Degenerate orbitals and ferromagnetism on a graph of seven sites and eleven bonds

N electrons have the one-particle Hamiltonian T for each spin, and a repulsion U > 0 on every site. Find the lowest eigenvalue E₀ and all ground states for
  (a) T = (2c₁†c₂ + 3c₂†c₃ + c₂†c₄ + 2c₂†c₆ + 5c₃†c₄ + 2c₃†c₅ + c₃†c₆ + 2c₄†c₅ + c₅†c₆ + 2c₅†c₇ + 2c₆†c₇ + h.c.) − c₁†c₁ + 7c₂†c₂ + 4c₃†c₃ + 3c₄†c₄ + 2c₇†c₇; N = 2
  (b) T = (2c₁†c₂ + 3c₂†c₃ + c₂†c₄ + 4c₂†c₆ + 2c₃†c₄ + c₃†c₅ + 2c₃†c₆ + c₄†c₅ + c₅†c₆ + 2c₅†c₇ + 2c₆†c₇ + h.c.) + 2c₂†c₂ − c₃†c₃ − 2c₄†c₄ − 2c₅†c₅ + c₆†c₆; N = 2
  (c) T = (c₁†c₂ + 3c₂†c₃ + 4c₂†c₄ + c₂†c₆ + 3c₃†c₄ + c₃†c₅ + c₃†c₆ + c₄†c₅ + 2c₅†c₆ + c₅†c₇ + 2c₆†c₇ + h.c.) + 5c₂†c₂ + 2c₃†c₃ + 4c₄†c₄ + c₅†c₅ + 4c₆†c₆; N = 2
  (d) T = (c₁†c₂ + 2c₂†c₃ + c₂†c₄ − c₂†c₆ + 2c₃†c₄ + c₃†c₅ − c₃†c₆ + c₄†c₅ + c₅†c₆ − c₅†c₇ − c₆†c₇ + h.c.) − c₁†c₁ + c₂†c₂ + c₃†c₃ − c₇†c₇; N = 2

(a) With b = c₁ + 2c₂, 2c₃ + 2c₄ + c₅, c₂ + c₃ + c₄, 2c₂ + c₃ + c₆, c₅ + c₆ + 2c₇, Σ b†b has T's hoppings and the diagonal (1, 9, 6, 5, 2, 2, 4). So T = Σ b†b − 2Σ c†c, and as the squares and the repulsion are nonnegative, E₀ ≥ −2N = −4. Equality requires that no site is doubly occupied, and that all electrons are in orbitals that every b annihilates. These are spanned by
  φ₁ = (2, −1, 0, 1, −2, 2, 0)
  φ₂ = (2, −1, 2, −1, −2, 0, 1)
Filling each with spin up reaches the bound. Sites 6 and 7 belong to one orbital each, so in a ground state each orbital has just one electron. Where two orbitals overlap, avoiding double occupancy then makes their spins symmetric (Mielke and Tasaki). Some of the overlaps link φ₁ and φ₂ at site 1, so the ground states are one multiplet of spin 1, at E₀ = −4.

(b) With b = 2c₁ + c₂, c₃ + c₄ + c₅, c₂ + c₃ + c₄, 2c₂ + c₃ + 2c₆, c₅ + c₆ + 2c₇, Σ b†b has T's hoppings and the diagonal (4, 6, 3, 2, 2, 5, 4). So T = Σ b†b − 4Σ c†c, and E₀ ≥ −4N = −8. The null orbitals are
  φ₁ = (1, −2, 0, 2, −2, 2, 0)
  φ₂ = (1, −2, 4, −2, −2, 0, 1)
Sites 6 and 7 belong to one orbital each. Some of the overlaps link φ₁ and φ₂ at site 1, so the ground states are one multiplet of spin 1, at E₀ = −8.

(c) With b = c₁ + c₂, c₃ + c₄ + c₅, 2c₂ + c₃ + 2c₄, c₂ + c₃ + c₆, c₅ + 2c₆ + c₇, Σ b†b has T's hoppings and the diagonal (1, 6, 3, 5, 2, 5, 1). So T = Σ b†b − Σ c†c, and E₀ ≥ −N = −2. The null orbitals are
  φ₁ = (5, −5, 2, 4, −6, 3, 0)
  φ₂ = (2, −2, 2, 1, −3, 0, 3)
Sites 6 and 7 belong to one orbital each. Some of the overlaps link φ₁ and φ₂ at site 1, so the ground states are one multiplet of spin 1, at E₀ = −2.

(d) With b = c₁ + c₂, c₃ + c₄ + c₅, c₂ + c₃ + c₄, c₂ + c₃ − c₆, c₅ + c₆ − c₇, Σ b†b has T's hoppings and the diagonal (1, 3, 3, 2, 2, 2, 1). So T = Σ b†b − 2Σ c†c, and E₀ ≥ −2N = −4. The null orbitals are
  φ₁ = (1, −1, 2, −1, −1, 1, 0)
  φ₂ = (−1, 1, −1, 0, 1, 0, 1)
Sites 6 and 7 belong to one orbital each. Some of the overlaps link φ₁ and φ₂ at site 1, so the ground states are one multiplet of spin 1, at E₀ = −4.